Weighted clusters for the mixed-spin (1, 3/2) Heisenberg model on the two-sublattice simple cubic lattice

Spins 1 (A sites) and 3/2 (B sites) sit on the infinite simple cubic lattice. Its 3D cell has two sites (A, B), and B(0,1,0) is B shifted by (0,1,0) cells. Each cell's six bonds are equivalent, with J = 1: A–B, A–B(0,1,0), A–B(0,0,−1), A–B(−1,1,0), A–B(−1,0,−1), A–B(−1,1,−1).
H = Σ J Sᵢ·Sⱼ counts each bond once, with ħ = 1. Bound the ground-state energy per site, e.

Bounds are rounded outwards (lower ones down, upper ones up), and a tiny safety margin can shift even round values. Gaps and percentages come from the printed numbers.

Let c be the mean of ⟨S·S⟩ over the bonds. Then e = 3c. Adding angular momenta shows 6c ≥ −10 on a six-arm star (A, B, B(0,1,0), B(0,0,−1), B(−1,1,0), B(−1,0,−1), B(−1,1,−1)). Multiplying by 0.5 gives e ≥ −5.0000.

Any state bounds e from above. These repeat a unit along the given cell vectors, perhaps with commuting or disjoint gates on top, so that interval arithmetic can evaluate them on the infinite lattice.
optimized unit | repeated by | e ≤
two unentangled spins | (1,0,0) (0,1,0) (0,0,1) | −4.5 + 10⁻⁶
two spins with 6 commuting gates exp(−iθSᶻSᶻ), one a bond, in local axes | (1,0,0) (0,1,0) (0,0,1) | −4.8097
one 8-site cluster | (1,1,1) (1,0,2) (1,−1,−1) | −4.6659
one 8-site cluster joined by four 2-site gates | (1,1,1) (1,−1,1) (1,−1,−1) | −4.7235

For Anderson's cluster bound, spread one cell's total coupling, 6 for c, over the matching terms in a cluster, to make an operator W. Averaged over its symmetry copies, ⟨W⟩ = 2e in the ground state, so e ≥ λ/2 for its lowest eigenvalue λ. The weights can be tuned, and other terms added with weights that cancel over equivalent places, since neither changes that average. These are six of 26 clusters tried with tuned weights, each the best trade-off of bound and simplicity in its size range, except V, picked as a weaker contrast:
I, A with two of its six neighbours: A, B(−1,1,−1), B
II, B with four of its six neighbours: B, A(0,−1,0), A(0,0,1), A(1,−1,0), A(1,0,1)
III, A with four of its six neighbours: A, B(0,1,0), B(0,0,−1), B(−1,1,0), B(−1,0,−1)
IV, A with its six neighbours: A, B, B(0,1,0), B(0,0,−1), B(−1,1,0), B(−1,0,−1), B(−1,1,−1)
V, B with its six neighbours: B, A, A(0,−1,0), A(0,0,1), A(1,−1,0), A(1,0,1), A(1,−1,1)
VI, A with its six neighbours and one further site: A, B(−1,1,−1), B, A(−1,1,−1), B(0,1,0), B(0,0,−1), B(−1,1,0), B(−1,0,−1)

The table has certified lower bounds on e, with the number of free weights in brackets. The gap is from a row's best bound to the best trial state's energy, relative to that energy's magnitude, 4.8097.
cluster | sites | bonds | equal weights | tuned weights | added pair terms | added four-site terms | gap | seconds
I | 3 | 2 | −6.0001 | none free | none free | not run | 25% | <0.1
II | 5 | 4 | −5.6251 | none free | none free | none free | 17% | <0.1
III | 5 | 4 | −5.2501 | none free | none free | none free | 9.2% | 0.1
IV | 7 | 6 | −5.0001 | none free | none free | none free | 4.0% | 0.1
V | 7 | 6 | −5.2501 | none free | none free | none free | 9.2% | <0.1
VI | 8 | 7 | −5.2080 | −5.0001 (3) | −5.0001 (12) | not run | 4.0% | 3

Number the sites of IV from 1 to 7. Equal weights put 1 for c on 1–2, 1–3, 1–4, 1–5, 1–6, 1–7. For total Sᶻ = 6, 7, 8, 9, 10, W's lowest levels are −10.0000, −10.0000, −10.0000, −1.0000, 9.0000, and no other sector goes below the least of them. Interval Cholesky factorization proves W ≥ −10.0001, so e ≥ −5.0001.

No cluster here improves on the −5.0000 worked out above. So −5.0000 ≤ e ≤ −4.8097, which is 0.3097 to 0.5000 below the unentangled state's −4.5. Quantum Monte Carlo on 1024 sites at temperature 1/20 gives an uncertified −4.8523 ± 0.0009, 78% of the way from the lower bound to the upper.